Limits on short-range order in an alloy on the Shastry–Sutherland lattice

The infinite Shastry–Sutherland lattice has sites (1,−2), (−2,−1), (2,1), (−1,2), repeated with periods (6,0) and (0,6), with metric R² = x² + y². A fraction θ of the sites hold solute atoms (n = 1), and the rest host atoms (n = 0). Each symmetry class of pairs has a mean P = ⟨nᵢnⱼ⟩ and a Warren–Cowley parameter α = (P − θ²)/(θ − θ²).

class | R² | example | pairs per site
1 | 8 | (4,−1) to (2,1) | 1/2
2 | 10 | (2,1) to (−1,2) | 2
4 | 32 | (1,−2) to (5,2) | 1/2

Bound α₄ from both sides, over all arrangements with (θ, α₁, α₂) = (1/2, 0.75, 0.2), (1/2, −0.3, −0.05), (2/5, −0.5, −0.1) or (1/4, 0.8, −0.15).

An inequality that holds in every state of a small cluster can be averaged over all the cluster's symmetry images. That makes it a linear constraint on the moments (θ, P₁, P₂, P₄) in any configuration, periodic or not. Below, a, b, c, … are the values on a cluster's sites, in order, and brackets give the classes of their pairs. Coexisting domains of periodic structures attain any weighted mean of their moments.

For (1/2, 0.75, 0.2), P = (1 + α)/4.
Trivially P₁ ≥ 0, so α₁ ≥ −1. Let I be solute atoms only where x ≡ 1 mod 3 (4-site cell), with moments (1/2, 0, 1/4, 0). Pure I attains it.
On the pair a (4,−1), b (2,1) [in class 1], L₁ = ⟨b(1−a)⟩ = θ − P₁ ≥ 0.
P₁ = θ − L₁ ≤ 1/2, so α₁ ≤ 1. Let II be the pure host, with moments (0, 0, 0, 0). Let III be the pure solute, with moments (1, 1, 1, 1). The mixture (1/2) II + (1/2) III attains it.

Now fix α₁ = 0.75, so that P₁ = 7/16.
On the triangle a (2,1), b (−1,2), c (1,4) [bc in class 1; ab, ac in 2], the integer N = a+b+c has ⟨N⟩ = 3θ and ⟨N²⟩ = 3θ + 2P₁ + 4P₂, so (N−1)(N−2) ≥ 0 gives L₂ = 1 − 3θ + P₁ + 2P₂ ≥ 0.
P₂ = (3θ + L₂ − 1 − P₁)/2 ≥ 1/32, so α₂ ≥ −7/8. Let IV be solute atoms only where x ≡ 1 mod 2 (4-site cell), with moments (1/2, 1/2, 0, 1/2). The mixture (1/8) I + (7/8) IV attains it.
On the sites of L₂, (b+c−a)(b+c−a−1) ≥ 0 gives L₃ = θ + P₁ − 2P₂ ≥ 0.
P₂ = (θ + P₁ − L₃)/2 ≤ 15/32, so α₂ ≤ 7/8. The mixture (7/16) II + (1/8) I + (7/16) III attains it.

Now fix α₂ = 0.2, so that P₁ = 7/16 and P₂ = 3/10.
On (1,−2), (2,1), (5,2) [ab, bc in 2; ac in 4], (a−b+c)(a−b+c−1) ≥ 0 gives L₄ = θ − 2P₂ + P₄ ≥ 0.
P₄ = 2P₂ + L₄ − θ ≥ 1/10, so α₄ ≥ −3/5. Let V be solute atoms only where y ≡ 1, 8, 10, 11 mod 12 (8-site cell), with moments (1/2, 1/2, 1/4, 0). The mixture (1/10) II + (1/8) I + (27/40) V + (1/10) III attains it.
On (1,−2), (5,2) [in class 4], L₅ = ⟨b(1−a)⟩ = θ − P₄ ≥ 0.
P₄ = θ − L₅ ≤ 1/2, so α₄ ≤ 1. Let VI be solute atoms only where y ≡ 0, 3 mod 4 (8-site cell), with moments (1/2, 0, 1/4, 1/2). The mixture (43/160) II + (1/8) VI + (27/80) IV + (43/160) III attains it. These bounds on α₄ span 80% of a lone pair's range, −1 to 1.

For (1/2, −0.3, −0.05), P = (1 + α)/4, so P₁ = 7/40 and P₂ = 19/80.
On the sites of L₄, (a+b+c−1)(a+b+c−2) ≥ 0 gives L₆ = 1 − 3θ + 2P₂ + P₄ ≥ 0.
P₄ = 3θ + L₆ − 1 − 2P₂ ≥ 1/40, so α₄ ≥ −9/10. The mixture (13/20) I + (1/20) IV + (3/10) V attains it.
P₄ = θ − L₅ ≤ 1/2, so α₄ ≤ 1. The mixture (3/40) II + (13/20) VI + (1/5) IV + (3/40) III attains it. These bounds on α₄ span 95% of a lone pair's range, −1 to 1.

For (2/5, −0.5, −0.1), P = (4 + 6α)/25, so P₁ = 1/25 and P₂ = 17/125.
On the rhombus a (1,−2), b (4,−1), c (2,1), d (5,2) [bc in 1; ab, ac, bd, cd in 2; ad in 4], N = a+b+c+d has ⟨N⟩ = 4θ and ⟨N²⟩ = 4θ + 2P₁ + 8P₂ + 2P₄, so (N−1)(N−2) ≥ 0 gives L₇ = 1 − 4θ + P₁ + 4P₂ + P₄ ≥ 0.
P₄ = 4θ + L₇ − 1 − P₁ − 4P₂ ≥ 2/125, so α₄ ≥ −3/5. Let VII be solute atoms only where x − y ≡ 1 mod 3 (4-site cell), with moments (1/4, 0, 0, 0). Let VIII be solute atoms only where y ≡ 1, 5 mod 9 (12-site cell), with moments (1/3, 0, 0, 1/3). Let IX be solute atoms only where y ≡ 1, 8 mod 9 (12-site cell), with moments (1/3, 1/3, 0, 0). The mixture (36/125) VII + (6/125) VIII + (3/25) IX + (68/125) I attains it.
P₄ = θ − L₅ ≤ 2/5, so α₄ ≤ 1. The mixture (14/125) II + (33/125) VIII + (68/125) VI + (2/25) IV attains it. These bounds on α₄ span 96% of a lone pair's range, −2/3 to 1.

For (1/4, 0.8, −0.15), P = (1 + 3α)/16, so P₁ = 17/80 and P₂ = 11/320.
Trivially P₄ ≥ 0, so α₄ ≥ −1/3. The mixture (51/160) II + (87/160) IX + (3/40) I + (1/16) V attains it.
P₄ = θ − L₅ ≤ 1/4, so α₄ ≤ 1. The mixture (33/64) II + (3/40) VI + (63/160) IV + (1/64) III attains it. These bounds on α₄ span 100% of a lone pair's range, −1/3 to 1.

The searches whose results were kept took under 0.01 s, with candidate clusters and inequalities already listed.